The magnetization curve of the spin-(½, ½, 3/2) Heisenberg three-leg ladder

Each cell n ∈ ℤ has spins aₙ, bₙ and cₙ of lengths ½, ½ and 3/2 (ħ = 1), and

H = H₀ − h Sᶻ_total, with H₀ = Σₙ [aₙ·aₙ₊₁ + bₙ·bₙ₊₁ + cₙ·cₙ₊₁ + 2 (aₙ·bₙ + bₙ·cₙ)].

Bound M, the ground state's Sᶻ per cell, for h ≥ 0.

Bounds on energies, M and h are rounded outwards (lower ones down, upper ones up). Widths come from the printed bounds.

Let e(h) be the ground-state energy per cell. At h = 6, the translates of

K = a₁·a₂ + b₁·b₂ + c₁·c₂ + a₁·b₁ + a₂·b₂ + b₁·c₁ + b₂·c₂ − 3 aᶻ₁ − 3 aᶻ₂ − 3 bᶻ₁ − 3 bᶻ₂ − 3 cᶻ₁ − 3 cᶻ₂

add up to H. The lowest sectors of K begin at −10.848 for total Sᶻ = 2 (32 states), −11.6242 for 3 (17), −11.436 for 4 (6) and −10.25 for 5 (1). So e(6) ≥ −11.625.

Below, L ≤ e comes in the same way from clusters of up to nine spins, with optimized weights. These are separate certificates, which are not printed, and L(6) = −11.421 improves on the bound from K. A matrix-product state with ⟨H₀⟩ ≤ ε and magnetization m (both rounded safely) gives e ≤ U = ε − hm, rounded up. Reversing all spins shows that M ≥ 0 for h > 0. A ground state at h is a trial state at h′, so (h′ − h)M ≤ U(h) − L(h′), and the best h′ on each side gives the last column. A cluster certificate proves M = 2.5 for h > 8.373.

h | ε | m | U | L | proved M
0 | −5.9703 | 0 | −5.9703 | −6.207 | within ±0.37
0.75 | −5.894 | 0.1881 | −6.035 | −6.286 | 0 to 0.58
1.5 | −5.6232 | 0.4275 | −6.2644 | −6.524 | 0.03 to 0.83
2.25 | −5.1496 | 0.68 | −6.6796 | −6.905 | 0.26 to 1.06
3 | −4.513 | 0.9231 | −7.2823 | −7.508 | 0.50 to 1.25
3.75 | −3.7744 | 1.1423 | −8.058 | −8.268 | 0.76 to 1.46
4.5 | −2.9418 | 1.3443 | −8.9911 | −9.149 | 0.98 to 1.62
5.25 | −2.0034 | 1.537 | −10.0726 | −10.247 | 1.23 to 1.80
6 | −0.9006 | 1.733 | −11.2986 | −11.421 | 1.43 to 2.00
6.75 | 0.363 | 1.9312 | −12.6726 | −12.794 | 1.66 to 2.16
7.5 | 1.8136 | 2.1347 | −14.1966 | −14.291 | 1.87 to 2.30
8.25 | 3.7986 | 2.3857 | −15.8834 | −15.916 | 2.12 to 2.49
9 | 4.75 | 2.5 | −17.75 | −17.75 | 2.5

The trial magnetization rises at every step of this grid until it saturates.

At h = 4.5, the rows 3 and 6 give (−7.508 + 8.9911)/1.5 ≤ M ≤ (−8.9911 + 11.421)/1.5. That interval depends on the cluster (a run of sites in the order a₁, b₁, c₁, a₂, …) as follows.

best of up to three clusters of each length, by the sum of both L | L(3) | L(6) | M(4.5) | width, as a part of saturation | time
a₁…c₂ | −7.849 | −11.625 | 0.76 to 1.76 | 40% | 0.1 s
c₁…c₃ | −7.576 | −11.511 | 0.94 to 1.68 | 30% | 0.7 s
b₁…c₃ | −7.518 | −11.425 | 0.98 to 1.63 | 26% | 1 s
first table (up to 9 spins) | −7.508 | −11.421 | 0.98 to 1.62 | 26% | 3 s

The rounded table can't prove an exactly flat plateau, but it limits how wide one can be. A state of magnetization M has ⟨H₀⟩ ≥ L + hM for every row of the first table. To be a ground state it must lie at or below every trial energy, which is possible only between the fields listed here for chosen values of M.

M | ⟨H₀⟩ ≥ | lowest h | highest h
1/2 | −5.774 | (−5.774 + 5.9703)/0.5 ≥ 0.39 | (−4.513 + 5.774)/(0.9231 − 0.5) ≤ 2.99
3/2 | −2.372 | (−2.372 + 3.7744)/(1.5 − 1.1423) ≥ 3.92 | (−0.9006 + 2.372)/(1.733 − 1.5) ≤ 6.32